A lower bound from an effective Hamiltonian: 6 electrons in 6 orbitals of ethynol with its C1–C2 bond stretched to 2.45 Å

Ethynol (C₂H₂O, SMILES C#CO, with its heavy atoms numbered from the left), with its C1–C2 bond stretched from 1.20 to 2.45 Å. It lies in the xy plane. We keep 6 electrons in 6 atom-centred combinations of RHF/cc-pVDZ orbitals, and freeze the other 16. They are 1 = sp(C1→C2), 2 = sp(C2→C1), 3 = p(C2), 4 = pz(C1), 5 = p(C1), 6 = pz(C2).
H = Σ h_pq E_pq + ½ Σ (pq|rs) (E_pq E_rs − δ_qr E_ps), where E_pq = a†_p↑ a_q↑ + a†_p↓ a_q↓. It is defined by these rounded integrals, in millihartree, with h_pq = h_qp and (pq|rs) = (qp|rs) = (rs|pq). Any others are small, and are set to zero.
h11 = −2287, h22 = −2402, h33 = −2021, h44 = −1985, h55 = −2018, h66 = −1948, h12 = −89, h13 = −6, h23 = −15, h25 = −2, h35 = 1, h46 = −11
(11|11) = 671, (11|22) = 315, (11|33) = 255, (11|44) = 526, (11|55) = 545, (11|66) = 249, (22|22) = 637, (22|33) = 530, (22|44) = 246, (22|55) = 250, (22|66) = 537, (33|33) = 557, (33|44) = 203, (33|55) = 209, (33|66) = 509, (44|44) = 562, (44|55) = 519, (44|66) = 198, (55|55) = 593, (55|66) = 200, (66|66) = 583
(12|12) = 7, (14|14) = 42, (15|15) = 46, (23|23) = 89, (26|26) = 87, (36|36) = 27, (45|45) = 29
(11|12) = −24, (11|35) = −10, (22|12) = −12, (22|35) = −6, (33|12) = −8, (33|23) = 6, (33|35) = −7, (33|46) = −5, (44|12) = −19, (44|35) = −12, (55|12) = −21, (55|35) = −15, (66|12) = −11, (66|35) = −7, (66|46) = −7
(13|23) = 4, (14|26) = 7, (15|23) = 8

The aim is a lower bound on the lowest singlet level of one symmetry from a small matrix. The search is for the few configurations that have to be treated exactly. The exact low levels and their states were computed first, by diagonalization. No proof relies on them, but they were used to pose the problem, and help to choose the symmetry, where to start, which bounds to try or keep and when to stop. A ket such as |u2d200⟩ is the normalized, spin-adapted configuration with those occupations n1, n2, …, where u and d are single electrons that raise and lower the running spin by ½ (Condon–Shortley phases, creators in orbital order). Numbers are shown rounded, so 0.00 need not be exactly zero, and bounds are rounded outwards. Any number whose inputs aren't all shown comes from unrounded values, and a list of the lowest or largest may stop within a tie.

Setting up
Every term of H conserves the parity of n4 + n6. E₁ ≤ E₂ ≤ … are the levels of H on the 95 singlet configurations of 6 electrons with n4 + n6 even.
Measure energies from ⟨ududud|H|ududud⟩ = −7523. The mean field of |ududud⟩, F_pq = h_pq + Σ_r n_r [(pq|rr) − ½(pr|rq)], has F11 = −109, F22 = −297, F33 = −94.5, F44 = −47.5, F55 = −36, F66 = −20.5, F12 = −168, F23 = −12, F35 = −45 and F46 = −19.5, with the rest at most 6 in size.
The lowest diagonal energies:
  |u2d200⟩ at −111, |22u0d0⟩ at −106, |u2d020⟩ at −84, |220u0d⟩ at −49, |u20udd⟩ at −47.5

Round 1
Gershgorin's theorem, with positive weights w, comes from a square (w_g c_f ± w_f c_g)² in the amplitudes of each two coupled configurations. Outside a chosen model space, it puts H above the diagonal matrix G_f = H_ff − R_f/w_f, with R_f = Σ |H_fg| w_g over the others outside. If the model space has m configurations, then by min-max level m + 1 is at least the lowest row G_f.
Take |ududud⟩ as the model space. To reach a target t, start at w = 1 and keep raising each weight to the first whole number above R_f/(H_ff − t).
Take the target t = −340, the best for the fold below of ten that were tried, each raised by bisection as far as limited weights allow. 16 rows fall short, the worst needing 414/229 = 1.8 for |u2d200⟩, 593/328 = 1.8 for |02u2d0⟩ and 873/396 = 2.2 for |uduudd⟩. The weights settle at 8 for |uduudd⟩; 6 for |02u2d0⟩ and |ud2200⟩; 5 for |02uudd⟩; 2 to 4 for 41 more; 1 elsewhere. For example:
  |uduudd⟩: 56 − (229·5 to |02uudd⟩ + 246·3 to |20uudd⟩ + 1079 to 23 others)/8 = −314
Let i and j run over a model space, and on the span of the other configurations let H be at least a diagonal matrix with entries b_f > e. Completing the square in their amplitudes folds them into the effective Hamiltonian M_ij = H_ij − Σ_f H_if H_fj/(b_f − e) (Löwdin's partitioning). As H − e has no more negative eigenvalues than M − e, and M falls as e rises, level k is at least the lesser of e and M's k-th eigenvalue.
Fold into |ududud⟩, with b_f = G_f and e = −443. This e is a round value near the best one, which was found numerically. The largest terms:
  |20udud⟩: coupling −246; H_ff = 520, b_f − e = 531
  |uuuddd⟩: coupling 94; H_ff = 95, b_f − e = 205
  |uuddud⟩: coupling −113; H_ff = 117, b_f − e = 233
  |02udud⟩: coupling −229; H_ff = 144, b_f − e = 305
Then:
  M11 = 0 − 229²/305 − 246²/531 − 113²/233 − … = −444.71
So E₁ ≥ −444.8.
A configuration with the coupling v to M's eigenvector costs the bound v²/(b_f − e), against a second-order estimate of v²/(H_ff − e). Moving it into the model space should save about the difference, but moving in a low configuration may instead raise every b_f.
Candidates:
  |20udud⟩: H_ff = 520, v = −246, cost 114, estimate 63
  |uuddud⟩: H_ff = 117, v = −113, cost 55, estimate 23
  |uduudd⟩: H_ff = 56, v = −48.5, cost 18, estimate 4.7
  |02u2d0⟩: H_ff = −12, v = 3.5, cost 0.11, estimate 0.028
  |02udud⟩: H_ff = 144, v = −229, cost 172, estimate 89
Moving in each pair, with a new scan of the targets for each:
  |20udud⟩ and |uuddud⟩, with t = −330: E₁ ≥ −417
  |20udud⟩ and |uduudd⟩, with t = −380: E₁ ≥ −436
  |20udud⟩ and |02u2d0⟩, with t = 0.3 H_ff − 320: E₁ ≥ −480
  |20udud⟩ and |02udud⟩, with t = 0.2 H_ff − 320: E₁ ≥ −419
  |uuddud⟩ and |uduudd⟩, with t = −380: E₁ ≥ −424
  |uuddud⟩ and |02u2d0⟩, with t = −300: E₁ ≥ −431
  |uuddud⟩ and |02udud⟩, with t = −330: E₁ ≥ −404
  |uduudd⟩ and |02u2d0⟩, with t = −370: E₁ ≥ −440
  |uduudd⟩ and |02udud⟩, with t = −380: E₁ ≥ −426
  |02u2d0⟩ and |02udud⟩, with t = −310: E₁ ≥ −411

Round 2
Take |ududud⟩, |uuddud⟩ and |02udud⟩ as the model space.
Take the target t = −330. 17 rows fall short, the worst needing 414/219 = 1.9 for |u2d200⟩, 575/318 = 1.8 for |02u2d0⟩ and 807/386 = 2.1 for |uduudd⟩. The weights settle at 8 for |02u2d0⟩ and |uduudd⟩; 7 for |ud2200⟩; 6 for |udu2d0⟩; 5 for |u2d200⟩, |02uudd⟩ and |022200⟩; 2 to 4 for 44 more; 1 elsewhere. For example:
  |uduudd⟩: 56 − (229.1·5 to |02uudd⟩ + 246·3 to |20uudd⟩ + 937 to 22 others)/8 = −297
Fold into |ududud⟩, |uuddud⟩ and |02udud⟩, with b_f = G_f and e = −404. The largest terms:
  |20udud⟩: couplings −246, −4.9, 7; H_ff = 520, b_f − e = 496
  |uuuddd⟩: couplings 94, 5.3, 0; H_ff = 95, b_f − e = 159
  |uududd⟩: couplings −66.5, −41, 0; H_ff = 170, b_f − e = 178
  |uduudd⟩: couplings −48, −66.5, 0; H_ff = 56, b_f − e = 107
  |02uudd⟩: couplings 0, 0, −48; H_ff = 200, b_f − e = 126
Then:
  M11 = 0 − 246²/496 − 94²/159 − 66.5²/178 − … = −245.9
  M22 = 117 − 66.5²/107 − 41²/178 − 29²/200 − … = 50.5
  M33 = 144 − 48²/126 − 32²/103 − 26²/245 − … = 109.4
  M12 = −113.4 − 48·66.5/107 − 66.5·41/178 − 94·5.3/159 + … = −160.9
  M23 = 4.9 + 6.9·32/103 − 29·6.9/200 − 18·6/124 + … = 5.7
M's lower triangle:
  |ududud⟩: −245.9
  |uuddud⟩: −160.9, 50.5
  |02udud⟩: −228.6, 5.7, 109.4
Its eigenvalues are −403.1, 62.3 and 254.8. So E₁ ≥ −404.
The eigenvector for E₁ is (0.87, 0.30, 0.39). Candidates:
  |20udud⟩: H_ff = 520, v = −213, cost 92, estimate 49
  |ud2200⟩: H_ff = 58, v = 0, cost 0, estimate 0
  |uuuddd⟩: H_ff = 95, v = 84, cost 44, estimate 14
  |uduudd⟩: H_ff = 56, v = −62.5, cost 36, estimate 8.5
  |02u2d0⟩: H_ff = −12, v = 5.56, cost 0.39, estimate 0.079
Moving in each pair, with a new scan of the targets for each:
  |20udud⟩ and |ud2200⟩, with t = −310: E₁ ≥ −380
  |20udud⟩ and |uuuddd⟩, with t = 0.2 H_ff − 310: E₁ ≥ −387
  |20udud⟩ and |uduudd⟩, with t = −380: E₁ ≥ −407
  |20udud⟩ and |02u2d0⟩, with t = −300: E₁ ≥ −407
  |ud2200⟩ and |uuuddd⟩, with t = −300: E₁ ≥ −390
  |ud2200⟩ and |uduudd⟩, with t = −270: E₁ ≥ −419
  |ud2200⟩ and |02u2d0⟩, with t = −300: E₁ ≥ −393
  |uuuddd⟩ and |uduudd⟩, with t = −380: E₁ ≥ −406
  |uuuddd⟩ and |02u2d0⟩, with t = −290: E₁ ≥ −422
  |uduudd⟩ and |02u2d0⟩, with t = −370: E₁ ≥ −396

Round 3
Take |ududud⟩, |uuddud⟩, |02udud⟩, |20udud⟩ and |ud2200⟩ as the model space.
Take the target t = −310. 16 rows fall short, the worst needing 405/199 = 2.0 for |u2d200⟩, 567/298 = 1.9 for |02u2d0⟩ and 807/366 = 2.2 for |uduudd⟩. The weights settle at 8 for |uduudd⟩; 5 for |u2d200⟩, |02u2d0⟩ and |02uudd⟩; 2 to 4 for 41 more; 1 elsewhere. For example:
  |uduudd⟩: 56 − (229·5 to |02uudd⟩ + 246·3 to |20uudd⟩ + 854 to 22 others)/8 = −286
Fold into |ududud⟩, |uuddud⟩, |02udud⟩, |20udud⟩ and |ud2200⟩, with b_f = G_f and e = −380. The largest terms:
  |202200⟩: couplings 0, 0, 0, 0, −242; H_ff = 579, b_f − e = 502
  |udu2d0⟩: couplings 11, 0, 0, 3.5, −65; H_ff = 347.5, b_f − e = 89
  |uuuddd⟩: couplings 94, 5.3, 0, 0, 0; H_ff = 95, b_f − e = 155
  |uududd⟩: couplings −66.5, −41, 0, 0, 0; H_ff = 170, b_f − e = 171
  |uduudd⟩: couplings −48, −66.5, 0, 0, 0; H_ff = 56, b_f − e = 94
  |022200⟩: couplings 0, 0, 0, 0, −225; H_ff = 201, b_f − e = 232
Then:
  M11 = 0 − 94²/155 − 66.5²/171 − 48²/94 − … = −129.8
  M22 = 117 − 66.5²/94 − 41²/171 − 29²/213 − … = 42.8
  M33 = 144 − 48²/113 − 32²/79 − 26²/310 − … = 104.9
  M44 = 520 − 48²/151 − 32²/250 − 37²/730 − … = 494.8
  M12 = −113.4 − 48·66.5/94 − 66.5·41/171 − 94·5.3/155 + … = −162.9
M's lower triangle:
  |ududud⟩: −129.8
  |uuddud⟩: −162.9, 42.8
  |02udud⟩: −232.1, 6.1, 104.9
  |20udud⟩: −248.6, −3.3, 7.0, 494.8
  |ud2200⟩: 14.4, −0.8, 1.9, 3.5, −345.7
Its eigenvalues are −379.0, −340.5, 55.5, 227.0 and 604.0. So E₁ ≥ −380.

A trial state for E₁
Let ψ be the normalized lowest state in a trial space of selected configurations, with the mean μ (an upper bound), the residual r = (H − μ)ψ and the variance σ² = |r|². Select |ududud⟩, |uuddud⟩, |02udud⟩, |20udud⟩ and |ud2200⟩. Then μ = −245.79 and σ² = 16800. Here ψ = 0.81|ududud⟩ + 0.47|02udud⟩ + 0.26|20udud⟩ + 0.25|uuddud⟩.
The largest |r| are 77 on |uuuddd⟩, 64 on |uududd⟩ and 56 on |uduudd⟩. Totals above each cut:
  above 50: three configurations, gain 36, share 78%
  above 20: six configurations, gain 40, share 90%
  above 10: 13 configurations, gain 42, share 97%
Here the gains are second-order estimates, and the shares are parts of |r|². Add all above 20, and then any whose new residuals are above it, which takes the trial space from five to 19 configurations. Then μ = −329.7 and σ² = 1860.

Result
So E₁ lies in [−380, −329.7], a window of 50.3. Diagonalization gives E₁ = −335.0 and E₂ = −236 (computed).

A second case: 6 electrons in 6 orbitals of ethynol with its C1–C2 bond stretched to 2.05 Å

Ethynol (C₂H₂O, SMILES C#CO, with its heavy atoms numbered from the left), with its C1–C2 bond stretched from 1.20 to 2.05 Å. It lies in the xy plane. We keep 6 electrons in 6 atom-centred combinations of RHF/cc-pVDZ orbitals, and freeze the other 16. They are 1 = sp(C1→C2), 2 = sp(C2→C1), 3 = p(C1), 4 = p(C2), 5 = pz(C1), 6 = pz(C2).
Now H has these integrals:
h11 = −2484, h22 = −2576, h33 = −2140, h44 = −2139, h55 = −2100, h66 = −2056, h12 = −158, h13 = 21, h23 = 8, h24 = −3, h34 = −14, h56 = −28
(11|11) = 723, (11|22) = 381, (11|33) = 560, (11|44) = 300, (11|55) = 540, (11|66) = 291, (22|22) = 694, (22|33) = 294, (22|44) = 557, (22|55) = 288, (22|66) = 558, (33|33) = 585, (33|44) = 246, (33|55) = 511, (33|66) = 234, (44|44) = 567, (44|55) = 237, (44|66) = 514, (55|55) = 553, (55|66) = 231, (66|66) = 583
(12|12) = 8, (13|13) = 53, (15|15) = 49, (24|24) = 91, (26|26) = 89, (34|34) = 3, (35|35) = 29, (46|46) = 27
(11|12) = −23, (11|13) = −4, (11|34) = −11, (22|12) = −10, (22|13) = −5, (22|34) = −8, (22|56) = −4, (33|12) = −21, (33|13) = −6, (33|24) = −4, (33|34) = −16, (33|56) = −4, (44|12) = −8, (44|13) = −3, (44|34) = −10, (44|56) = −8, (55|12) = −19, (55|34) = −13, (55|56) = −4, (66|12) = −10, (66|13) = −3, (66|34) = −10, (66|56) = −11
(12|34) = 4, (13|14) = 3, (13|24) = 12, (14|24) = 4, (15|16) = 3, (15|26) = 11, (25|26) = 3

The aim is a lower bound on the lowest singlet level of one symmetry from a small matrix. The search is for the few configurations that have to be treated exactly. Again the exact levels and states were used to pose the problem, and help to choose the symmetry, where to start, which bounds to try or keep and when to stop.

Setting up
Every term of H conserves the parity of n5 + n6. E₁ ≤ E₂ ≤ … are the levels of H on the 95 singlet configurations of 6 electrons with n5 + n6 even.
Measure energies from ⟨ududud|H|ududud⟩ = −7911. The mean field of |ududud⟩ has F11 = −105.5, F22 = −245, F33 = −45, F44 = −62, F55 = −55.5, F66 = 5.5, F12 = −234.5, F23 = 8, F34 = −70.5 and F56 = −54.5, with the rest at most 7 in size.
The lowest diagonal energies:
  |u20d20⟩ at −83, |u22d00⟩ at −56, |22ud00⟩ at −36, |u2u0dd⟩ at −29, |u2d0ud⟩ at −1, |ududud⟩ at 0

Round 1
Take |ududud⟩ as the model space.
Take the target t = −500, the best for the fold below of ten that were tried, each raised by bisection as far as limited weights allow. 16 rows fall short, the worst needing 825/506 = 1.6 for |02ud20⟩, 865/550 = 1.6 for |uduudd⟩ and 947/560 = 1.7 for |ud0220⟩. The weights settle at 8 for |ud0220⟩; 7 for |02ud20⟩; 6 for |020220⟩ and |udud20⟩; 2 to 4 for 47 more; 1 elsewhere. For example:
  |ud0220⟩: 60 − (319.6·6 to |020220⟩ + 338·4 to |200220⟩ + 1197 to 13 others)/8 = −498
Fold into |ududud⟩, with b_f = G_f and e = −688. This e is a round value near the best one, which was found numerically. The largest terms:
  |20udud⟩: coupling −341; H_ff = 459, b_f − e = 648
  |ud20ud⟩: coupling −104; H_ff = 344, b_f − e = 240
  |uuddud⟩: coupling 125; H_ff = 122, b_f − e = 337
  |02udud⟩: coupling −322; H_ff = 180, b_f − e = 368
Then:
  M11 = 0 − 322²/368 − 341²/648 − 125²/337 − … = −690.2
So E₁ ≥ −690.2.
Candidates:
  |20udud⟩: H_ff = 459, v = −341, cost 179, estimate 101
  |ud0220⟩: H_ff = 60, v = 0, cost 0, estimate 0
  |02ud20⟩: H_ff = 6, v = −11, cost 0.63, estimate 0.17
  |02udud⟩: H_ff = 180, v = −322.4, cost 282, estimate 120
Moving in each one, with a new scan of the targets for each:
  |20udud⟩, with t = −500: E₁ ≥ −663
  |ud0220⟩, with t = −440: E₁ ≥ −690
  |02ud20⟩, with t = −450: E₁ ≥ −720
  |02udud⟩, with t = −600: E₁ ≥ −661

Round 2
Take |ududud⟩ and |02udud⟩ as the model space.
Take the target t = −600. 12 rows fall short, the worst needing 865/650 = 1.3 for |uduudd⟩, 947/660 = 1.4 for |ud0220⟩ and 1113/876 = 1.3 for |udud20⟩. The weights settle at 3 for |02ud20⟩, |ud0220⟩ and |udud20⟩; 2 for 18 more; 1 elsewhere. For example:
  |udud20⟩: 276 − (335·3 to |02ud20⟩ + 354 to |20ud20⟩ + 645 to 16 others)/3 = −392
Fold into |ududud⟩ and |02udud⟩, with b_f = G_f and e = −661. The largest terms:
  |20udud⟩: couplings −341, 8; H_ff = 459, b_f − e = 439
  |uuddud⟩: couplings 125, −4.9; H_ff = 122, b_f − e = 241
  |ud02ud⟩: couplings −95, −4; H_ff = 310, b_f − e = 224
  |0220ud⟩: couplings −4, −98; H_ff = 73, b_f − e = 128
  |02ud20⟩: couplings −11, −78; H_ff = 6, b_f − e = 108
Then:
  M11 = 0 − 341²/439 − 125²/241 − 95²/224 − … = −503.9
  M22 = 180 − 98²/128 − 78²/108 − 48²/189 − … = 13.1
  M12 = −322.4 − 11·78/108 + 341·8/439 + 104·8/267 + … = −324.3
M's lower triangle:
  |ududud⟩: −503.9
  |02udud⟩: −324.3, 13.1
Its eigenvalues are −660.1 and 169.3. So E₁ ≥ −661.
The eigenvector for E₁ is (0.90, 0.43). Candidates:
  |20udud⟩: H_ff = 459, v = −303.6, cost 210, estimate 82
  |uuddud⟩: H_ff = 122, v = 110, cost 50, estimate 15.5
  |ud0220⟩: H_ff = 60, v = 0, cost 0, estimate 0
  |ud02ud⟩: H_ff = 310, v = −87.7, cost 34, estimate 7.9
  |02ud20⟩: H_ff = 6, v = −44, cost 18, estimate 2.9
Moving in each pair, with a new scan of the targets for each:
  |20udud⟩ and |uuddud⟩, with t = −500: E₁ ≥ −588
  |20udud⟩ and |ud0220⟩, with t = 0.6 H_ff − 520: E₁ ≥ −652
  |20udud⟩ and |ud02ud⟩, with t = −570: E₁ ≥ −616
  |20udud⟩ and |02ud20⟩, with t = −560: E₁ ≥ −616
  |uuddud⟩ and |ud0220⟩, with t = −410: E₁ ≥ −645
  |uuddud⟩ and |ud02ud⟩, with t = −570: E₁ ≥ −624
  |uuddud⟩ and |02ud20⟩, with t = −560: E₁ ≥ −647
  |ud0220⟩ and |ud02ud⟩, with t = −530: E₁ ≥ −640
  |ud0220⟩ and |02ud20⟩, with t = −400: E₁ ≥ −683
  |ud02ud⟩ and |02ud20⟩, with t = −410: E₁ ≥ −622

Round 3
Take |ududud⟩, |02udud⟩, |20udud⟩ and |uuddud⟩ as the model space.
Take the target t = −500. 16 rows fall short, the worst needing 747/506 = 1.5 for |02ud20⟩, 796/550 = 1.4 for |uduudd⟩ and 947/560 = 1.7 for |ud0220⟩. The weights settle at 8 for |ud0220⟩; 7 for |02ud20⟩; 6 for |020220⟩ and |udud20⟩; 4 for |ud02ud⟩ and |200220⟩; 2 to 3 for 38 more; 1 elsewhere. For example:
  |ud0220⟩: 60 − (319.6·6 to |020220⟩ + 338·4 to |200220⟩ + 1197 to 13 others)/8 = −498
Fold into |ududud⟩, |02udud⟩, |20udud⟩ and |uuddud⟩, with b_f = G_f and e = −588. The largest terms:
  |2002ud⟩: couplings −4, 0, −102, −21; H_ff = 318, b_f − e = 220
  |ud20ud⟩: couplings −104, 8, −4, −3.7; H_ff = 344, b_f − e = 266
  |udud20⟩: couplings −72, 0, −11, 0; H_ff = 276, b_f − e = 115
  |uuuddd⟩: couplings 98, 0, 0, −40; H_ff = 157, b_f − e = 199
  |0220ud⟩: couplings −4, −98, 0, −21; H_ff = 73, b_f − e = 97
  |02ud20⟩: couplings −11, −78, 0, 0; H_ff = 6, b_f − e = 127
Then:
  M11 = 0 − 98²/199 − 72²/115 − 104²/266 − … = −235.3
  M22 = 180 − 98²/97 − 78²/127 − 48²/116 − … = −12.6
  M33 = 459 − 102²/220 − 110²/480 − 76²/314 − … = 346.5
  M44 = 122 − 69²/237 − 72²/406 − 82²/664 − … = 59.0
  M14 = 124.7 + 98·40/199 + 48·69/237 − 69·8.1/277 + … = 153.4
M's lower triangle:
  |ududud⟩: −235.3
  |02udud⟩: −334.5, −12.6
  |20udud⟩: −349.2, 8.04, 346.5
  |uuddud⟩: 153.4, −25.53, −4.6, 59.0
Its eigenvalues are −586.6, 18.1, 154.1 and 572.0. So E₁ ≥ −588.

A trial state for E₁
Select |ududud⟩, |02udud⟩, |20udud⟩ and |uuddud⟩. Then μ = −361.4 and σ² = 45800. Here ψ = 0.80|ududud⟩ + 0.47|02udud⟩ + 0.33|20udud⟩ − 0.20|uuddud⟩.
The largest |r| are 86 on |uuuddd⟩, 80 on |ud20ud⟩ and 76 on |ud02ud⟩. Totals above each cut:
  above 50: seven configurations, gain 56, share 74%
  above 30: 13 configurations, gain 71, share 93%
  above 10: 20 configurations, gain 74, share 99.5%
Add all above 30, and then any whose new residuals are above it, which takes the trial space from four to 29 configurations. Then μ = −499.697 and σ² = 4510.

Result
So E₁ lies in [−588, −499.6], a window of 88.4. Diagonalization gives E₁ = −507.4 and E₂ = −368 (computed).